When do the charges 2 and −3 bind the state (0,1,1)?

An electron in ℝ³ has H = −½Δ − 2/r_A + 3/r_B in atomic units, with A and B fixed R apart. In ξ = (r_A+r_B)/R and η = (r_B−r_A)/R, that state has axial angular momentum m = 1, no node in ξ and one node in η. We enclose the critical distance R* beyond which its energy E is negative.

Bounds are rounded outwards (lower ones down, upper ones up). Gaps and percentages come from the printed bounds, and the last table's shares are rounded down.

Far apart it is A's n = 3 parabolic state with n₁ = 0 and n₂ = 1, and E ≈ −2/9 + 3/R + 27/(4R²), whose first two terms cancel at R = 13.5. By scaling, a level once bound stays so as R grows. At zero energy, 2r_Ar_B·H splits into X = −∂(ξ²−1)∂ + 1/(ξ²−1) + Rξ and Y = −∂(1−η²)∂ + 1/(1−η²) − 5Rη. The state is bound exactly when X's lowest eigenvalue α and Y's second β have α + β < 0.
Put κ² = 2R and x = κ(ξ−1). Expand in Laguerre functions, f = √x e^(−x/2) Σ cₖLₖ⁽¹⁾(x), whose squared norms go as the binomials C(k+1,1). X is the diagonal κ(2k+2) + κ²/2 + ¼, plus D†D with D = x d/dx + ½, minus 0.5κ/(x+2κ). D†D is a sum of squares, Σ ¼C(k+1,1)[k·cₖ₋₁ − (k+2)cₖ₊₁]². The last term is −1/4 plus more squares, since f²x/(x+2κ) is the minimum of (f−d)² + xd²/(2κ) over a second series d with coefficients dₖ. On series Σ (2l+1)uₗPₗ⁽¹⁾(η) of associated Legendre functions, Y has the form Σ C(l+1,2)[(2l+1)(l²+l−5R)uₗ² + 5R(l+2)(uₗ−uₗ₊₁)²]. Dropping squares lowers every eigenvalue, setting coefficients to zero raises it, and the negative pivots of Gaussian elimination count a form's negative eigenvalues. Forms are shown rounded, but their pivots come from the exact ones.

Take κ = 5.2, so R = 13.52, and drop the squares that reach k ≥ 2 or l ≥ 10. X − 23.5 leaves a tail ≥ 21.2 and
0.42c₀² + 21.64c₁² + 0.25(2c₁)² + 0.25(c₀ − d₀)² + 0.5(c₁ − d₁)² + 0.04808(d₀ − d₁)²,
with the pivots 0.298 (d₀), 0.460 (c₀), 0.537 (d₁), 22.7 (c₁), so α ≥ 23.5. Y + 23.5 leaves a tail ≥ 65.9 and this matrix:
l | diagonal | to l+1 | pivot
1 | 76.5 | −202.8 | 76.5
2 | 442.5 | −811.2 | −95.1
3 | 1491 | −2028 | 8409
4 | 3915 | −4056 | 3426
5 | 8828 | −7098 | 4026
6 | 17882 | −11357 | 5366
7 | 33390 | −17035 | 9354
8 | 58446 | −24336 | 27422
9 | 63581 | – | 41983
With one negative pivot, β ≥ −23.5, so R* ≥ 13.52.

Take κ = 5.4, so R = 14.58, and zero the coefficients with k ≥ 2 or l ≥ 10. X − 26 leaves the form
−0.62c₀² + 20.36c₁² + 0.25(2c₁)² + 0.5c₀² + 0.75(2c₁)² + 0.25(c₀ − d₀)² + 0.5(c₁ − d₁)² + 0.04630(d₀ − d₁)² + 0.1389d₁²,
with the pivots 0.296 (d₀), −0.0809 (c₀), 0.697 (d₁), 24.5 (c₁), so α < 26. Y + 26 leaves this matrix:
l | diagonal | to l+1 | pivot
1 | 84 | −218.7 | 84.0
2 | 480 | −874.8 | −89.4
3 | 1596 | −2187 | 10156
4 | 4140 | −4374 | 3669
5 | 9240 | −7655 | 4026
6 | 18564 | −12247 | 4009
7 | 34440 | −18371 | −2971
8 | 59976 | −26244 | 173561
9 | 99180 | – | 95212
With 2 negative pivots, β < −26, so R* < 14.58.

With R tuned, longer cuts close in on R*:
Laguerre terms | Legendre terms | R* ≥ | R* < | gap/R* | time
2 | 3 | 6.86 | none | – | 20 ms
2 | 5 | 10.4 | 20.4 | 70% | 10 ms
2 | 7 | 13.1 | 14.5 | 9.9% | 10 ms
2 | 9 | 13.92 | 14.21 | 2.0% | 20 ms
3 | 9 | 14.169 | 14.193 | 0.17% | 20 ms
3 | 11 | 14.1868 | 14.1891 | 0.016% | 20 ms
4 | 11 | 14.1869 | 14.1891 | 0.016% | 20 ms
6 | 11 | 14.18877 | 14.18889 | 0.00085% | 30 ms
9 | 13 | 14.1888672 | 14.1888674 | 1.4×10⁻⁶% | 60 ms
The estimate 13.5 was 4.9% too small.

Past 14.2, separation at E < 0 encloses the energy:
R | E | share of −2/9, at least | large-R series
16 | [−0.0224, −0.0223] | 10% | −0.00836
18 | [−0.0435, −0.0434] | 19% | −0.0347
23 | [−0.0824, −0.0823] | 37% | −0.0790
28 | [−0.108, −0.107] | 48% | −0.106
43 | [−0.150, −0.149] | 67% | −0.149
71 | [−0.179, −0.178] | 80% | −0.179